Four bosons in a lattice of four wells, in one dimension

Four bosons (ħ = m = 1) move in the continuum between hard walls at x = ±8, in the potential v(x) = 0.25 cos(πx/2). They have the Rydberg-dressed repulsion w(r) = 2/[1 + (r/2)⁶]. E is the lowest level, and E′ the second level.

Bounds, including those on one-particle levels, are rounded outwards (lower ones down, upper ones up). Gaps come from the printed numbers.

The lowest one-particle levels are:
orbital | free wavenumber | energy to first order in v | certified at least
1 | (1/16)π | 0.019 + 0 | −0.008
2 | (1/8)π | 0.077 + 0 | 0.044
3 | (3/16)π | 0.173 + 0 | 0.122
4 | (1/4)π | 0.308 − 0.125 | 0.177
Dropping w gives E ≥ −4 × 0.008 = −0.032.

A preliminary trial state gives E ≤ 0.87. Bazley's inequality w ≥ P[P(w + c)⁻¹P]⁻¹P − c holds for any projection P and shift c > 0. If P keeps the orbital products with energy under the cutoff 0.87 + 6c, all others stay at or above 0.87, and a finite matrix gives the bound. Projected singly, the pairs in the orbitals (1,1,1,1), even or odd under exchange, would trade means for harmonic means:
pair | number | ⟨w⟩ | 1/⟨1/(w + 0.1)⟩ − 0.1
(1,1) even | 6 | 0.750 | 0.119
First order is about −0.032 + 6 × 0.750 ≈ 4.468. The cutoff 1.47 keeps 124 states and gives 0.747. The best trial state's main configurations in the first eight orbitals have these uncertified weights.
orbitals | energy | in that matrix's lowest state | in the best trial state
(1,1,1,3) | −3 × 0.008 + 0.122 = 0.098 | 0.0925 | 0.0973
(1,2,3,4) | −0.008 + 0.044 + 0.122 + 0.177 = 0.335 | 0.0970 | 0.0945
(2,2,2,2) | 4 × 0.044 = 0.176 | 0.0680 | 0.0685
(1,3,3,3) | −0.008 + 3 × 0.122 = 0.358 | 0.0674 | 0.0669
(4,4,4,4) | 4 × 0.177 = 0.708 | 0.0691 | 0.0638
(1,1,2,4) | −2 × 0.008 + 0.044 + 0.177 = 0.205 | 0.0581 | 0.0611
(1,1,4,4) | −2 × 0.008 + 2 × 0.177 = 0.338 | 0.0603 | 0.0606
all others | – | 0.4876 | 0.4873

Rayleigh–Ritz gives upper bounds, and gaps are relative to w's effect, 0.844.
c | cutoff | states | lower | upper | gap | time
0.1 | 1.47 | 124 | 0.74 | 0.86 | 14% | 40 ms
0.3 | 2.67 | 345 | 0.782 | 0.826 | 5.2% | 80 ms
0.7 | 5.07 | 1122 | 0.8083 | 0.8115 | 0.38% | 0.59 s
So 0.8083 ≤ E ≤ 0.8115. The trial state has ⟨Σw⟩ ≈ 0.347 and largest natural occupations 1.193, 1.036, 0.911, 0.816.

The same method encloses the other states.
state | bound without w | main orbitals and weight | lower | upper | minus E
second level | 0.020 | (2,3,3,3), 8% | 1.3958 | 1.3991 | [0.5843, 0.5908]
third level | 0.072 | (4,4,4,6), 6% | 1.5832 | 1.5871 | [0.7717, 0.7788]

Other repulsions give:
w | E | E′ − E
0.2/[1 + (r/2)⁶] | [0.24334, 0.24407] | [0.09915, 0.10076]
0.5/[1 + (r/2)⁶] | [0.4256, 0.4286] | [0.2367, 0.2432]
1/[1 + (r/2)⁶] | [0.5936, 0.6007] | [0.4213, 0.4484]
3/[1 + (r/2)⁶] | [0.928, 0.990] | [0.553, 0.713]